Ising model on the square lattice of alternating rows, with J₁, J₁′, J₁″, J₃‴ and h

The infinite square lattice of alternating rows consists of the integer points (x, y), of type A for even y and B for odd y, with metric R² = x² + y². Each site has a spin σ = ±1, and H = Σ J σᵢσⱼ − Σ h σᵢ, counting each pair once, with couplings labelled by symmetry class.

class | R² | example | pairs per site
1 | 1 | (0,0) to (0,1), A–B | 1
1′ | 1 | (0,0) to (1,0), A–A | 1/2
1″ | 1 | (0,1) to (1,1), B–B | 1/2
3‴ | 4 | (0,1) to (2,1), B–B, ends share no class-1 neighbours | 1/2

Bound the ground-state energy per site, E₀, for (J₁, J₁′, J₁″, J₃‴, h) = (−3, 2, −1, 1, 1), (−5, 3, −1, 3, 1), (3, −2, 3, 2, 2) and (6, 2, 1, 2, 14).

With spatial averages M = ⟨σ⟩ and C = ⟨σᵢσⱼ⟩, the energy per site is E = J₁C₁ + (1/2)J₁′C₁′ + (1/2)J₁″C₁″ + (1/2)J₃‴C₃‴ − (1/2)hM_A − (1/2)hM_B. An inequality that holds in every state of a small cluster can be averaged over all the cluster's symmetry images. That makes it a linear constraint on these moments in any configuration, periodic or not. Below, a, b, c, … are the values on a cluster's sites, in order, and brackets give the classes of their pairs. Each step adds a constraint that the last optimum violates, and minimizes E again. The steps were picked from a wider search, with the final certificate known.

For (−3, 2, −1, 1, 1), E = −(1/2)M_A − (1/2)M_B − 3C₁ + C₁′ − (1/2)C₁″ + (1/2)C₃‴. Term by term, E ≥ −6 at the moments (M_A, M_B, C₁, C₁′, C₁″, C₃‴) = (1, 1, 1, −1, 1, −1).
On the pair a (0,1), b (2,1) [types BB; in class 3‴], L₁ = ⟨(1−a)(1−b)⟩ = 1 − 2M_B + C₃‴ ≥ 0. It was −2 at the last optimum; now linear programming gives E ≥ −11/2 at (1, 0, 1, −1, 1, −1).
On (0,0), (0,1) [types AB; in class 1], L₂ = ⟨(1−a)(1+b)⟩ = 1 − M_A + M_B − C₁ ≥ 0. It was −1; now E ≥ −5 at (1, 1, 1, −1, 1, 1).
On (0,0), (1,0) [types AA; in class 1′], L₃ = ⟨(1−a)(1−b)⟩ = 1 − 2M_A + C₁′ ≥ 0. It was −2, but (0, 0, 1, −1, 1, −1) still reaches −5.
On the straight row a (0,1), b (1,1), c (2,1) [types BBB; ab, bc in class 1″; ac in 3‴], ⟨(a−b+c)²⟩ = 3 − 4C₁″ + 2C₃‴ ≥ 1, as the sum is odd, so L₄ = 1 − 2C₁″ + C₃‴ ≥ 0. It was −2; now E ≥ −9/2 at (0, 1, 1, −1, 1, 1).
On the square a (1,0), b (1,1), c (0,1), d (0,0) [types ABBA; ab, cd in 1; da in 1′; bc in 1″], one of a = b, b = c, c = d, d ≠ a must fail. Their failure rates obey 2(1 − C₁)/2 + (1 − C₁″)/2 + (1 + C₁′)/2 ≥ 1, or L₅ = 2 − 2C₁ + C₁′ − C₁″ ≥ 0. It was −2; now E ≥ −4 at (0, 0, 1, −1, −1, −1).
On the sites of L₄, (a+b+c)² ≥ 1 gives L₆ = 1 + 2C₁″ + C₃‴ ≥ 0. It was −2; now E ≥ −11/3 at (1/3, 1/3, 1, −1/3, −1/3, −1/3).
The certificate is E + 11/3 = (1/3)L₁ + (1/6)L₂ + (1/6)L₃ + (5/6)L₅ + (1/6)L₆ + (7/6)(1 − C₁), in which no term is negative. From above, a search of periodic cells suggests σ = −1 only where x ≡ 0 mod 3 (6-site cell). Per cell 0 of 6, 2 of 3, 2 of 3 and 2 of 3 pairs are antiparallel, which matches the optimum, so E₀ = −11/3.
Relative to the ordering energy (a uniformly random configuration’s energy minus this one’s), 11/3, the gap went 64%, 50%, 36%, 36%, 23%, 9.1%, 0, and dropping one constraint reopens it to 16% (L₁), 2.3% (L₂), 9.1% (L₃), 23% (L₅) or 9.1% (L₆). For general couplings the multipliers are (2J₃‴ + h − J₁′ − J₁″)/6 on L₁, (4J₃‴ − 2J₁′ − 2J₁″ − h)/6 on L₂, (J₁′ + J₁″ − 2J₃‴ + 2h)/6 on L₃, (2J₁′ − J₁″ + 2J₃‴ − 2h)/6 on L₅, (J₁′ + J₁″ + J₃‴ − h)/6 on L₆ and (4J₁″ + 5h − 6J₁ − 2J₁′ − 8J₃‴)/6 on (1 − C₁). Varying h alone, the proof holds for 1/2 ≤ h ≤ 2. Below 1/2 the structure is beaten by σ = −1 only where x ≡ 0, 1 mod 4 (8-site cell), with moments (0, 0, 1, 0, 0, −1). Above 2 it is beaten by σ = +1 everywhere, with moments (1, 1, 1, 1, 1, 1).

For (−5, 3, −1, 3, 1), E = −(1/2)M_A − (1/2)M_B − 5C₁ + (3/2)C₁′ − (1/2)C₁″ + (3/2)C₃‴. With L₁ to L₆, E ≥ −13/2 at (0, 0, 1, 0, 0, −1).
The certificate is E + 13/2 = (1/2)L₁ + (1/2)L₂ + (3/2)L₅ + (1/2)L₆ + (3/2)(1 − C₁) + (1/2)(1 + C₃‴). Take σ = −1 only where x ≡ 0, 1 mod 4 (8-site cell). Per cell 0 of 8, 2 of 4, 2 of 4 and 4 of 4 pairs are antiparallel, which matches the optimum, so E₀ = −13/2.
Relative to the ordering energy, 13/2, dropping one constraint reopens the gap to 12% (L₁), 3.8% (L₂), 23% (L₅) or 15% (L₆). As C₁′ = L₅ + (1/2)L₆ − 2(1 − C₁) − (1/2)(1 + C₃‴), any configuration within ε of E₀ has −(4/3)ε ≤ C₁′ ≤ ε.

For (3, −2, 3, 2, 2), E = −M_A − M_B + 3C₁ − C₁′ + (3/2)C₁″ + C₃‴. With L₁ to L₆, E ≥ −13/2 at (1, 1, −1, 1, −1, 1).
On the sites of L₂, L₇ = ⟨(1−a)(1−b)⟩ = 1 − M_A − M_B + C₁ ≥ 0. It was −2; now E ≥ −5 at (1, −1, −1, 1, 0, −1).
On the square a (1,0), b (0,0), c (0,1), d (1,1) [types AABB; bc, da in 1; ab in 1′; cd in 1″], one of a = b, b ≠ c, c ≠ d, d ≠ a must fail. Their failure rates obey (1 − C₁′)/2 + 2(1 + C₁)/2 + (1 + C₁″)/2 ≥ 1, or L₈ = 2 + 2C₁ − C₁′ + C₁″ ≥ 0. It was −1; now E ≥ −4 at (1, −1/2, −1/2, 1, 0, −1).
The certificate is E + 4 = (1/4)L₆ + L₇ + L₈ + (3/4)(1 + C₃‴). Take σ = −1 only where x + 2y ≡ 0, 1 mod 4 (8-site cell). Per cell 8 of 8, 2 of 4, 2 of 4 and 4 of 4 pairs are antiparallel, and the moments are (0, 0, −1, 0, 0, −1), so E₀ = −4.
Relative to the ordering energy, 4, the gap went 63%, 25%, 0, and dropping one constraint reopens it to 13% (L₆), 13% (L₇) or 25% (L₈). The simpler choice of σ = −1 only where 2x + 3y ≡ 1, 3 mod 6 (6-site cell) has moments (1, −1/3, −1/3, 1, −1/3, −1/3), so the certificate's nonzero term is 1 + C₃‴ = 2/3, and it lies (3/4)·(2/3) = 1/2 above the lower bound.

For (6, 2, 1, 2, 14), E = −7M_A − 7M_B + 6C₁ + C₁′ + (1/2)C₁″ + C₃‴. With L₁ to L₈, E ≥ −8 at (0, 0, −1, −1, 0, −1).
On the sites of L₈, one of a ≠ b, b ≠ c, c = d, d ≠ a must fail. Their failure rates obey (1 + C₁′)/2 + 2(1 + C₁)/2 + (1 − C₁″)/2 ≥ 1, or L₉ = 2 + 2C₁ + C₁′ − C₁″ ≥ 0. It was −1; now E ≥ −47/6 at (0, 1/3, −2/3, −1, −1/3, −1/3).
On a (1,0), b (0,0), c (0,1), d (2,1), e (2,0) [types AABBA; bc, de in 1; ab, ea in 1′; cd in 3‴], one of a ≠ b, b ≠ c, c ≠ d, d ≠ e, e ≠ a must fail. Their failure rates obey 2(1 + C₁′)/2 + 2(1 + C₁)/2 + (1 + C₃‴)/2 ≥ 1, or L₁₀ = 3 + 2C₁ + 2C₁′ + C₃‴ ≥ 0. It was −2/3; now E ≥ −31/4 at (0, 1/2, −1/2, −1, −1/2, 0).
On (0,1), (1,1) [types BB; in class 1″], L₁₁ = ⟨(1−a)(1−b)⟩ = 1 − 2M_B + C₁″ ≥ 0. It was −1/2; now E ≥ −139/18 at (1/9, 1/3, −5/9, −7/9, −1/3, −1/3).
On a (0,0), b (1,0), c (0,1), d (1,1), e (2,1) [types AABBB], add these lines, whose means follow the arrows:
  −(a + b) → −2M_A
  −(c + d) → −2M_B
  ac + bd → 2C₁
  ab → C₁′
  cd → C₁″
  ce → C₃‴
  ad − be → 0, in a further class 2, with R² = 2
Over 2⁵ states the least sum is −3, so L₁₂ = 3 − 2M_A − 2M_B + 2C₁ + C₁′ + C₁″ + C₃‴ ≥ 0. It was −4/9; now E ≥ −15/2 at (1/2, 0, −1/2, 0, 0, −1).
The certificate is E + 15/2 = (1/2)L₁ + (1/2)L₃ + 5L₇ + (1/2)L₁₂. Take σ = −1 only where 2x + 3y ≡ 0, 5 mod 6 (6-site cell). Per cell 4 of 6, 2 of 3, 2 of 3 and 2 of 3 pairs are antiparallel, and the moments are (1/3, 1/3, −1/3, −1/3, −1/3, −1/3), so E₀ = −15/2.
Relative to the ordering energy, 15/2, the gap went 6.7%, 4.4%, 3.3%, 3.0%, 0, and dropping one constraint reopens it to 6.7% (L₁), 13% (L₃), 133% (L₇) or 3.0% (L₁₂). The simpler choice of σ = −1 only where x + y ≡ 0 mod 2 (4-site cell) has moments (0, 0, −1, −1, −1, 1), so the certificate's nonzero term is L₁ = 2, and it lies (1/2)·2 = 1 above the lower bound.

The searches whose results were kept took 0.4 s.